Spectral gap of a quantum graph with nine vertices and 14 wires

The wires are AG, BF, CE, CF, EH, FG, FH, GH of length 1; AB, AE, BC, CD, DG, DI of length 3. The Hamiltonian is −d²/dx², with ψ continuous and outgoing slopes that add up to zero at each vertex, so λ₁ = 0. Bound the gap λ₂. Does an extra wire raise it or lower it?

Bounds are rounded outwards (lower ones down, upper ones up). Percentages and ratios come from the printed bounds.

Cutting DI disconnects the graph, so rearrangement compares it only with an interval of the same length 26 (Nicaise): λ₂ ≥ π²/676 ≥ 0.0146.

From above, take ψ linear on each wire, with A = −3, B = −3, C = −1, D = 5, E = −2, F = −2, G = −2, H = −2, I = 11.

wire | ℓ | ∫ψ′² | ∫ψ | ∫ψ²
AB | 3 | 0 | −9 | 27
AE | 3 | 1/3 | −15/2 | 19
AG | 1 | 1 | −5/2 | 19/3
BC | 3 | 4/3 | −6 | 13
BF | 1 | 1 | −5/2 | 19/3
CD | 3 | 12 | 6 | 21
CE | 1 | 1 | −3/2 | 7/3
CF | 1 | 1 | −3/2 | 7/3
DG | 3 | 49/3 | 9/2 | 19
DI | 3 | 12 | 24 | 201
EH | 1 | 0 | −2 | 4
FG | 1 | 0 | −2 | 4
FH | 1 | 0 | −2 | 4
GH | 1 | 0 | −2 | 4
all | 26 | 46 | −4 | 1000/3

With its mean removed, λ₂ ≤ 46/(1000/3 − (−4)²/26) = 897/6488 ≤ 0.1383.

On all such functions, ∫ψ′² − 0.132∫ψ² has the diagonal (1.359, 1.359, 2.315, 0.604, 2.113, 3.824, 3.069, 2.868, 0.2013) and the off-diagonals −1.022 for ℓ = 1 and −0.3993 for ℓ = 3. Of its pivots 1.36, 1.24, 2.19, 0.531, 1.40, 1.53, −0.518, 22.4, 0.0074, one is negative, so these functions' gap exceeds 0.132. The rest of a general ψ vanishes at the vertices, adds its energy without a cross term, and costs at least π²/9. By Cauchy–Schwarz, 1/λ₂ ≤ 1/0.132 + 9/π², so λ₂ ≥ 0.1178. Dividing the wires into equal elements, the same two arguments give:

length | nodes | lower | upper | width/upper | time
1 | 21 | 0.1235 | 0.1251 | 1.3% | 2 ms
1/2 | 47 | 0.12371 | 0.12411 | 0.32% | 2 ms
1/4 | 99 | 0.123767 | 0.123865 | 0.079% | 6 ms
1/8 | 203 | 0.123780 | 0.123805 | 0.020% | 30 ms

On a wire of length ℓ, a solution of energy k² is fixed by its end values, which allows an exact count. The number of levels below k² is Σ⌊kℓ/π⌋ plus the number of negative Gaussian pivots of the vertex matrix with diagonal Σ cot kℓ and off-diagonals −1/sin kℓ.

Here every kℓ is below π, so only the pivots count.

k | pivots, A to I | count
0.35183 | 3.86, 3.51, 6.20, 1.49, 3.97, 4.29, −1.80, 54.3, 4.5×10⁻⁶ | 1
0.35184 | 3.86, 3.51, 6.20, 1.49, 3.96, 4.29, −1.80, 54.3, −6.3×10⁻⁵ | 2

The count alone gives 0.1237843 ≤ λ₂ ≤ 0.1237914, and its lower bound is 8.5 times the first one.

An extra wire adds both a connection and some length. The same count is repeated for four of the 36 pairs of vertices, starting where the trial ψ differs most.

added | ℓ | trial ψ at its vertices | new λ₂ ≥ | new λ₂ ≤ | change of midpoint
AI | 1 | −3, 11 | 0.26134 | 0.26135 | +111%
AI | 3 | −3, 11 | 0.18865 | 0.18866 | +52%
AI | 8 | −3, 11 | 0.087566 | 0.087567 | −29%
DF | 1 | 5, −2 | 0.19513 | 0.19514 | +58%
DF | 3 | 5, −2 | 0.15357 | 0.15358 | +24%
DF | 8 | 5, −2 | 0.11512 | 0.11513 | −7.0%
AH | 1 | −3, −2 | 0.12251 | 0.12252 | −1.0%
AH | 3 | −3, −2 | 0.11884 | 0.11885 | −4.0%
AH | 8 | −3, −2 | 0.10226 | 0.10227 | −17%
EF | 1 | −2, −2 | 0.12243 | 0.12244 | −1.1%
EF | 3 | −2, −2 | 0.11957 | 0.11958 | −3.4%
EF | 8 | −2, −2 | 0.10545 | 0.10546 | −15%

Among these, the largest rise is 111%, for AI of length 1, and the largest fall is 29%, for AI of length 8.